The 1sσ level of AlN¹⁹⁺ at R = 0.15 bohr

An electron in ℝ³ has H = −½Δ − 13/r_A − 7/r_B in atomic units, with A and B fixed 0.15 apart. In ξ = (r_A+r_B)/0.15 and η = (r_B−r_A)/0.15, 1sσ has axial angular momentum m = 0, no node in ξ and no node in η. We enclose the 1sσ eigenvalue E.

Bounds are rounded outwards (lower ones down, upper ones up). Gaps and percentages come from the printed numbers, unless stated otherwise.

At R = 0 the level is the 1s state of charge 20, at −200. At large R, 1sσ becomes A's n = 1 parabolic state with n₁ = 0, n₂ = 0, at −169/2.

With E = −(800/9)p², 2r_Ar_B(H−E) splits into
X = −∂(ξ²−1)∂ + p²(ξ²−1) − 3ξ on ξ > 1 and Y = −∂(1−η²)∂ + p²(1−η²) − 0.9η on |η| < 1.
Let α be X's lowest eigenvalue, and β Y's lowest. Both grow with p, and they cancel at the p of 1sσ. So any p and λ with α ≥ λ ≥ −β prove E ≥ −(800/9)p², and the reverse inequalities prove the reverse.

For a lower bound take p = 1.23 and λ = −0.78, and put ν = 3/2p = 50/41 and x = 2.46(ξ−1). Expand in Laguerre functions, f = e^(−x/2) Σ cₖLₖ(x). X is the diagonal 4.92(k+1/2) − ν(ν−1) − 3, plus D†D with D = x d/dx + x/2 − 9/41. D†D is a sum of squares that link neighbouring k. Dropping the squares that reach k ≥ 2 can only lower X + 0.78. It leaves a diagonal tail ≥ 9.81 and this form, exact in the proof and rounded here:
−0.02770c₀² + 4.892c₁² + (0.2195c₀ + c₁)².
Gaussian elimination, here and below on the exact form, gives the pivots 0.0205 (c₀), 3.54 (c₁). Each negative one counts an eigenvalue under λ, and with no negative pivot, α ≥ −0.78.

On series Σ (2l+1)uₗPₗ(η) of Legendre polynomials, Y − 0.78 has the form Σ [(2l+1)(l²+l−1.68)uₗ² + 0.9(l+1)(uₗ−uₗ₊₁)² + 1.5129(l+1)(l+2)(uₗ−uₗ₊₂)²/(2l+3)]. Dropping the squares that reach l ≥ 4 leaves a tail ≥ 18.32 and this symmetric 4×4 band matrix:
l | diagonal | to l+1 | to l+2 | pivot
0 | 0.2286 | −0.9 | −1.009 | 0.229
1 | 5.475 | −1.8 | −1.815 | 1.93
2 | 27.11 | −2.7 | – | 5.42
3 | 76.76 | – | – | 62.9
With no negative pivot, β ≥ 0.78 and E ≥ −(800/9)(1.23)² ≥ −134.5.

For an upper bound keep every square, but set the coefficients with k ≥ 2 or l ≥ 4 to zero, which can only raise α and β. At p = 1.22, λ = −0.79 and ν = 75/61, X + 0.79 gives
−0.05218c₀² + 4.828c₁² + (0.2295c₀ + c₁)² + (−0.7705c₁)²,
which is about −0.35 at (c₀, c₁) = (15, −1), so α < −0.79. Y − 0.79 gives Σ [(2l+1)(l²+l−1.69)uₗ² + 0.9(l+1)(uₗ−uₗ₊₁)² + 1.4884(l+1)(l+2)(uₗ−uₗ₊₂)²/(2l+3)], which is about −0.93 at (u₀, u₁, u₂, u₃) = (20, 4, 1, 0). So β < 0.79 and E < −132.3.

Keeping N Laguerre and L Legendre terms, and tuning p, gives these bounds on E. The spreads are the distances between the two bounds on α, and on β, at the true p.
N | L | α spread | β spread | lower | upper | gap/(−E) | time
0 | 0 | – | – | −312 | none | – | 6 ms
2 | 2 | 0.0008 | 1 | −218 | −130 | 66% | 9 ms
2 | 4 | 0.0008 | 0.005 | −133.29 | −132.98 | 0.23% | 10 ms
3 | 6 | 4×10⁻⁵ | 2×10⁻⁶ | −132.9995 | −132.9973 | 0.0017% | 8 ms
4 | 6 | 4×10⁻⁶ | 2×10⁻⁶ | −132.99813 | −132.99784 | 0.00022% | 8 ms
5 | 8 | 4×10⁻⁷ | 2×10⁻¹⁰ | −132.997910 | −132.997889 | 1.6×10⁻⁵% | 9 ms
6 | 8 | 6×10⁻⁸ | 2×10⁻¹⁰ | −132.9978979 | −132.9978948 | 2.3×10⁻⁶% | 7 ms
The first row, with no squares, solves 2p + 1.5/p − 2.25/p² = 3.9. With long cuts but one whole group of squares omitted, the bound is −214 without p²(1−η²) (61% too low), −171 without 0.9(1−η) (29% too low) and −135.0 without D†D (1.5% too low).

Uncertified, the eigenfunctions of X and Y for 1sσ have ⟨ξ⟩ = 1.439, ⟨ξ²⟩ = 2.260, ⟨η⟩ = 0.360 and ⟨η²⟩ = 0.416. So ⟨1/r_A⟩ = (40/3)(1.439 + 0.360)/(2.260 − 0.416) = 13.0, ⟨1/r_B⟩ = (40/3)(1.439 − 0.360)/(2.260 − 0.416) = 7.80. Their unrounded values give ⟨−½Δ⟩ = 90.7 and, by the virial theorem, dE/dR = 282.

Changing the number of ξ nodes from 0, cuts that reach a gap of 0.01% before rounding give:
level | ξ, η nodes | p | N | L | E
1sσ | 0, 0 | 1.2 | 3 | 5 | [−133.01, −132.99]
2sσ | 1, 0 | 0.67 | 5 | 4 | [−40.089, −40.085]
3sσ | 2, 0 | 0.46 | 6 | 4 | [−19.113, −19.110]
4sσ | 3, 0 | 0.35 | 12 | 4 | [−11.150, −11.149]
5sσ | 4, 0 | 0.29 | 22 | 4 | [−7.2965, −7.2963]
Written as −400/(2(n−δ)²), their midpoints have the quantum defects δ ≈ −0.226, −0.234, −0.235, −0.235 and −0.236.